Ground-state bootstrap of a soft mode with two components

On the whole of ℝ², with ħ = 1, H = ½(p_x² + p_y²) + V and
  V = −(x² + y²) + (x² + y²)² + 0.5x²y² − 2(x + y) − xy.
Bound the ground energy E₀ on both sides.

Bounds, including derived ones, are rounded outwards (lower ones down, upper ones up). Widths, growth factors and percentages come from the printed numbers, and keep two significant digits.

Expanded, V = x⁴ + 2.5x²y² + y⁴ − x² − xy − y² − 2x − 2y. The ground state is invariant under (x, y) → (y, x). The partial derivatives of V are
  V_x = 4x³ + 5xy² − 2x − y − 2
  V_y = 5x²y + 4y³ − x − 2y − 2
Stationarity, ⟨[H, O]⟩ = 0, gives
  O = xp_x: ⟨p_x²⟩ = 4⟨x⁴⟩ + 5⟨x²y²⟩ − 2⟨x²⟩ − ⟨xy⟩ − 2⟨x⟩
  O = p_x: 4⟨x³⟩ + 5⟨xy²⟩ − 2⟨x⟩ − ⟨y⟩ − 2 = 0
So E₀ = ⟨ε⟩, with ε = 3x⁴ + 7.5x²y² + 3y⁴ − 2x² − 2xy − 2y² − 3x − 3y.

Every state has ⟨O†O⟩ ≥ 0, and the ground state also has ⟨O†[H, O]⟩ ≥ 0, as O cannot lower its energy. For O = ∂_x + W, with a polynomial W, these are ⟨P⟩ ≥ 0 and ⟨N⟩ ≥ 0, where
  P = xV_x + W² − W_x, N = ½V_xx − 2WV_x + 0.5|∇W|², and likewise in the other variables.

From below:
  O = ∂_x − 1.4 + 1.2x − 0.6y + 0.8x² + 0.2xy + 0.8y²: P₁ = 4.64x⁴ + 0.32x³y + 6.32x²y² + 0.32xy³ + 0.64y⁴ + 1.92x³ − 0.48x²y + 1.68xy² − 0.96y³ − 2.8x² − 3xy − 1.88y² − 6.96x + 1.48y + 0.76
  O = ∂_y − 1.4 − 0.6x + 1.2y + 0.8x² + 0.2xy + 0.8y²: P₂ = 0.64x⁴ + 0.32x³y + 6.32x²y² + 0.32xy³ + 4.64y⁴ − 0.96x³ + 1.68x²y − 0.48xy² + 1.92y³ − 1.88x² − 3xy − 2.8y² + 1.48x − 6.96y + 0.76
  ε − 0.5P₁ − 0.5P₂ − 0.02V_x − 0.02V_y = 0.36x⁴ − 0.32x³y + 1.18x²y² − 0.32xy³ + 0.36y⁴ − 0.56x³ − 0.7x²y − 0.7xy² − 0.56y³ + 0.34x² + xy + 0.34y² − 0.2x − 0.2y − 0.68
This equals −0.767 + vᵀGv, where the positive pivots of G's Gaussian elimination show that it is a sum of squares:
  v = (y², xy, x², y, x, 1), G = [0.36, −0.16, 0.306, −0.28, −0.234, −0.0051; −0.16, 0.568, −0.16, −0.116, −0.116, 0.19; 0.306, −0.16, 0.36, −0.234, −0.28, −0.0051; −0.28, −0.116, −0.234, 0.3502, 0.31, −0.1; −0.234, −0.116, −0.28, 0.31, 0.3502, −0.1; −0.0051, 0.19, −0.0051, −0.1, −0.1, 0.087], pivots ≈ 0.36, 0.50, 0.099, 0.015, 0.0020, 0.0049
Hence E₀ ≥ −0.767.

From above:
  O = ∂_x + 2.7x + 0.4y: N₃ = −21.6x⁴ − 3.2x³y − 27x²y² − 4xy³ + 16.8x² + 7xy + 3.3y² + 10.8x + 1.6y + 2.725
  O = ∂_y + 0.4x + 2.7y: N₄ = −4x³y − 27x²y² − 3.2xy³ − 21.6y⁴ + 3.3x² + 7xy + 16.8y² + 1.6x + 10.8y + 2.725
  −ε − 0.23N₃ − 0.23N₄ − 0.57V_x − 0.57V_y = 1.968x⁴ + 1.656x³y + 4.92x²y² + 1.656xy³ + 1.968y⁴ − 2.28x³ − 2.85x²y − 2.85xy² − 2.28y³ − 2.623x² − 1.22xy − 2.623y² + 1.858x + 1.858y + 1.0265
This equals −0.6 + vᵀGv:
  v = (y², xy, x², y, x, 1), G = [1.968, 0.828, 1.8, −1.14, −0.89, −1.69; 0.828, 1.32, 0.828, −0.535, −0.535, −0.977; 1.8, 0.828, 1.968, −0.89, −1.14, −1.69; −1.14, −0.535, −0.89, 0.757, 0.367, 0.929; −0.89, −0.535, −1.14, 0.367, 0.757, 0.929; −1.69, −0.977, −1.69, 0.929, 0.929, 1.6265], pivots ≈ 2.0, 0.97, 0.32, 0.016, 0.016, 0.052
Hence E₀ ≤ 0.6.

Give weight 1 to x and y and weight 2 to each momentum. Both conditions, for all O up to a total weight, and stationarity, for products of two such O, form a semidefinite program in the moments. Its least and greatest ⟨H⟩ bound E₀, and its duals are checked exactly. The width between the bounds is relative to the zero-point energy, E₀ − min V ≈ 2.69.

constraints | free moments | lower | upper | width | seconds
⟨V⟩ with position moments only | 8 | −3.2799 | none | — | 0.01
weight 2, without ⟨O†[H, O]⟩ ≥ 0 | 7 | −0.73 | none | — | 0.02
weight 2 (8 operators) | 10 | −0.73 | 0.46 | 0.44 | 0.03
weight 3 (16 operators) | 20 | −0.5987 | −0.578 | 0.0077 | 0.04
weight 4 (30 operators) | 30 | −0.594486 | −0.59398 | 1.9×10⁻⁴ | 0.1
weight 5 (50 operators) | 48 | −0.59444215 | −0.59444157 | 2.2×10⁻⁷ | 0.5

Trial states give E₀ ≤ −0.544 (Hartree product) and E₀ ≤ −0.59444197 (44 oscillator states a variable). The bootstrap's upper bound passes the first at weight 3.

With constraints left out at weight 4, each bound's distance from the opposite end of the best interval, [−0.59444215, −0.59444197], grows by the factor in brackets:

restriction | lower | upper
momenta appear in no product | −0.6041 (×220) | 0.27 (×1900)
no product of two momenta | −0.59465 (×4.7) | −0.59387 (×1.2)
no O above weight 2 mixes variables | −0.6011 (×150) | −0.569 (×55)
⟨O†O⟩ only without momenta | −0.670 (×1700) | −0.567 (×59)
⟨O†O⟩ only to weight 3 | −0.5959 (×33) | −0.5908 (×7.9)

The same constraints bound other means. The further columns are uncertified.

mean of | certified at weight 4 | a loose optimum at weight 2, without ⟨O†[H, O]⟩ ≥ 0 | Hartree product state
x | [0.60370, 0.60401] | 0.58 | 0.59
x² | [0.56910, 0.56940] | 0.57 | 0.55
xy | [0.33870, 0.33903] | 0.29 | 0.35
x⁴ | [0.65502, 0.65543] | 0.68 | 0.61
p_x² | [1.30344, 1.30444] | 1.16 | 1.30

O = x − y − 0.14x² + 0.14y² − 0.02x³ + 0.09x²y − 0.09xy² + 0.02y³ has zero mean, ⟨O[H, O]⟩ ≤ 0.6651 and ⟨O²⟩ ≥ 0.3103, so E₁ − E₀ ≤ 2.144 (diagonalization gives 2.141). The variance of x is at least 0.204, so the dipole sum rule makes its polarizability at least 4 × 0.204² ≥ 0.166. A Gaussian with variances 0.19 and 0.19, centred at (0.6, 0.6), gives E₀ ≤ −0.491, above the best upper bound by 3.8% of the zero-point energy.